Stark shift of 3-vinylpyrrole at 3 kV/cm

Treat 3-vinylpyrrole (SMILES C=Cc1cc[nH]c1), with the dihedral C(also bonded to H and N)–C–C–C near 180°, as a rigid rotor with principal axes a, b and c, ignoring nuclear spin and any torsion or inversion (whose tunnelling can average away a component of a real dipole). Its calculated dipole (B3LYP/def2-SVPD) is 2.44 D along the a axis and 0.86 D along the b axis. With no angular momentum about the field, a state is a function of the field's direction n = (x, y, z) in the frame (a, b, c). In GHz, with its rounded rotational constants, a coupling of 0.5034 per D·kV/cm and L = −i n×∇ on the unit sphere,

H = 7.8 L_x² + 1.93 L_y² + 1.55 L_z² − 3.68x − 1.3y.

Bound its lowest eigenvalue E, and how well 3 kV/cm orients the dipole. All claims are about this model, not about experiment.

Bounds, including derived ones and any figure marked "at least", are rounded outwards (lower ones down, upper ones up), and the field term's minimum is rounded down. Gaps and percentages come from the printed bounds.

The field term alone gives E ≥ −3.90288. To use the kinetic energy, take Barta's bound E ≥ min Hψ/ψ with ψ = exp(k·n). The linear part of this local energy is (3.48k_x − 3.68)x + (9.35k_y − 1.3)y, when k_z = 0, and the rest is −7.8(n×k)_x² − 1.93(n×k)_y² − 1.55(n×k)_z². Cancelling the linear part, with k ≈ (1.06, 0.139, 0), proves E ≥ −2.31. The better choice k = (0.7, 0.12, 0) has

Hψ/ψ ≈ −1.244x − 0.178y − 0.0223x² + 0.2604xy − 0.7595y² − 1.058z².

Add 1.059(x² + y² + z² − 1), which is zero, and complete the squares:

1.037(x + 0.1256y − 0.6)² + 0.2831(y − 0.03843)² + 0.00098z² − 1.4326.

Done in exact fractions, this gives E ≥ −1.433.

From above, k = (0.87, 0.13, 0) has |⟨n⟩| = coth 2|k| − 1/(2|k|) = 0.4926883, with |k| = 0.8796590, and energy (0.4926883/0.8796590)(1.74·0.87² + 4.675·0.13² − 3.68·0.87 − 1.3·0.13). Hence E ≤ −1.1059.

For a convergent ladder, keep the spherical harmonics up to J, and within the rest replace the field term by its minimum, about −3.90288. That lowers H and leaves only shell J + 1 coupled; higher shells lie above 1.55(J + 2)(J + 3) − 3.90288. At J = 0 the coupled levels solve E = −3.68²/[3(−0.423 − E)] − 1.3²/[3(5.447 − E)], the rest of shell 1 lies at 5.827, and the bound is the least of all these.

J | lower | Ritz (upper) | gap/|E| | time
0 | −2.4 | 0 | 215% | 5 ms
1 | −1.147 | −1.050 | 8.7% | 5 ms
2 | −1.1152 | −1.1140 | 0.11% | 6 ms
3 | −1.1149740 | −1.1149692 | 0.00043% | 5 ms
4 | −1.1149735 | −1.1149734 | 9.0×10⁻⁶% | 7 ms

So the exponentials miss E by 29% from below and 0.81% from above, and the ladder passes them at J = 1 and J = 2. Second-order perturbation theory, −(3.68²/3.48 + 1.3²/9.35)/3 = −1.357, is too low by at least 0.24. Harmonic libration about the field, with quanta 3.478 and 4.489, gives half their sum less 3.90288, or 0.081, too high by at least 1.1. Taken alone, the dipole along a gives [−1.0675, −1.0674] and the dipole along b gives [−0.060001, −0.060000]; their sum is too low by at least 0.012.

E is concave in the field, and its slope against the relative field is −√(3.68² + 1.3²)⟨cos⟩, for the angle between dipole and field. At 2.97 and 3.03 kV/cm it is at least −1.095982 and −1.134065, against at most −1.114973 midway. So (−1.095982 + 1.114973)/0.01 ≤ √(3.68² + 1.3²)⟨cos⟩ ≤ (−1.114973 + 1.134065)/0.01, and for 3-vinylpyrrole ⟨cos⟩ lies in [0.4865, 0.4892]. The last Ritz state has ⟨n⟩ = (0.492, 0.073, 0), uncertified, for a dipole along (0.943, 0.333, 0). The next eigenvalue of this H, 3.48 above E without a field, lies in [3.973301, 3.973302] by the last row's matrices, which is 5.08827 to 5.08828 above it.

Gaps and ratios use the printed bounds unless stated. Intermediate decimals and uncertified values are each rounded from full precision. The comparisons with E use the table's best bounds, which are tighter than the worked exponentials'.